Ground state of a quantum graph with one independent loop and six Dirichlet ends

The wires are AB, AD, AG, BC, BE, EF, EG, EH, FI, HJ, HK, JL, JM, KN, FO, GO, IO, IO, JO, KO of length 1. On each, the Hamiltonian is −d²/dx². At an end marked O, ψ = 0. At the vertices A to N, ψ is continuous and its outgoing slopes add up to zero. Bound the lowest level λ₁.

Bounds are rounded outwards (lower ones down, upper ones up), and the tabulated energies are rounded up. Gaps come from the printed bounds.

The total length is 20, and cutting AD, BC, JL, JM or KN would isolate a part from O, so rearrangement onto an interval with one free end gives λ₁ ≥ π²/1600 ≥ 0.00616.

The torsion function w solves −w″ = 1. Its vertex values, named after the vertices, obey Σ(own − neighbour's)/ℓ = Σℓ/2, summed over a vertex's wires, of lengths ℓ:

6A − 2B − 2D − 2G = 3
−2A + 6B − 2C − 2E = 3
−2B + 2C = 1
−2A + 2D = 1
−B + 4E − F − G − H = 2
−2E + 6F − 2I = 3
−2A − 2E + 6G = 3
−2E + 6H − 2J − 2K = 3
−2F + 6I = 3
−H + 4J − L − M = 2
−2H + 6K − 2N = 3
−2J + 2L = 1
−2J + 2M = 1
−2K + 2N = 1

So (A, B, C, D, E, F, G, H, I, J, K, L, M, N) = (254, 263, 282, 273, 196, 102, 169, 174, 53, 144, 125, 163, 163, 144)/38.

wire | ℓ | w, with x from the first end | maximum | ∫w | ∫w²
AB | 1 | 127/19 + 14x/19 − x²/2 | 6.956 at x = 14/19 | 6.886 | 47.42
AD | 1 | 127/19 + x − x²/2 | 273/38 at D | 7.018 | 49.27
AG | 1 | 127/19 − 33x/19 − x²/2 | 127/19 at A | 5.649 | 32.33
BC | 1 | 263/38 + x − x²/2 | 141/19 at C | 7.254 | 52.65
BE | 1 | 263/38 − 24x/19 − x²/2 | 263/38 at B | 6.123 | 37.75
EF | 1 | 98/19 − 75x/38 − x²/2 | 98/19 at E | 4.004 | 16.55
EG | 1 | 98/19 − 4x/19 − x²/2 | 98/19 at E | 4.886 | 23.92
EH | 1 | 98/19 − 3x/38 − x²/2 | 98/19 at E | 4.952 | 24.55
FI | 1 | 51/19 − 15x/19 − x²/2 | 51/19 at F | 2.123 | 4.65
HJ | 1 | 87/19 − 11x/38 − x²/2 | 87/19 at H | 4.268 | 18.27
HK | 1 | 87/19 − 15x/19 − x²/2 | 87/19 at H | 4.018 | 16.28
JL | 1 | 72/19 + x − x²/2 | 163/38 at L | 4.123 | 17.02
JM | 1 | 72/19 + x − x²/2 | 163/38 at M | 4.123 | 17.02
KN | 1 | 125/38 + x − x²/2 | 72/19 at N | 3.623 | 13.15
FO | 1 | 51/19 − 83x/38 − x²/2 | 51/19 at F | 1.425 | 2.63
GO | 1 | 169/38 − 75x/19 − x²/2 | 169/38 at G | 2.307 | 6.97
IO | 1 | 53/38 − 17x/19 − x²/2 | 53/38 at I | 0.781 | 0.77
IO | 1 | 53/38 − 17x/19 − x²/2 | 53/38 at I | 0.781 | 0.77
JO | 1 | 72/19 − 125x/38 − x²/2 | 72/19 at J | 1.978 | 5.11
KO | 1 | 125/38 − 53x/19 − x²/2 | 125/38 at K | 1.728 | 3.89

For a positive function, the least value of −w″/w is a lower bound (Barta), so λ₁ ≥ 1/max w ≥ 0.1347. As a trial state, w gives λ₁ ≤ ∫w/∫w² ≈ 78.05/391.0, at most 0.1997.

Grounding one more vertex (ψ = 0 there) gives a lowest level of at most λ₂. The new torsion function peaks at 81/22 for A, 3.528 for B, 4.456 for C, 4.793 for D, 7/2 for E, 183/29 for F, 4.331 for G, 5.695 for H, 7.192 for I, 6.698 for J, 6.793 for K, 7.095 for L, 7.095 for M and 7.133 for N. With E grounded it has A = 3, B = 5/2, C = 3, D = 7/2, F = 3/4, G = 3/2, H = 2, I = 3/4, J = 5/2, K = 2, L = 3, M = 3, N = 5/2 and peaks at D, so Barta gives λ₂ ≥ 0.285.

With more digits, the energy of w is 78.048/390.96 ≈ 0.199632, and its variance is 20/390.96 − 0.199632² ≈ 0.011303. Temple's bound is 0.199632 − 0.011303/(0.285 − 0.199632), so λ₁ ≥ 0.0672, no better than Barta's 0.1347. Each further step solves −v″ = w and replaces w by v. The table gives its energy and variance, and Temple's bound both with λ₂ ≥ 0.285 and with λ₂ ≥ 0.416, which an exact count of levels proves.

step | upper | variance | lower, with 0.285 | with 0.416 | smaller gap/upper | time so far
1 | 0.19964 | 0.011303 | 0.0672 | 0.1473 | 26% | <1 ms
2 | 0.18881 | 0.000489 | 0.1837 | 0.1866 | 1.2% | 4 ms
3 | 0.187344 | 8.2×10⁻⁵ | 0.18650 | 0.18698 | 0.19% | 6 ms
4 | 0.1870651 | 1.61×10⁻⁵ | 0.186900 | 0.186994 | 0.038% | 9 ms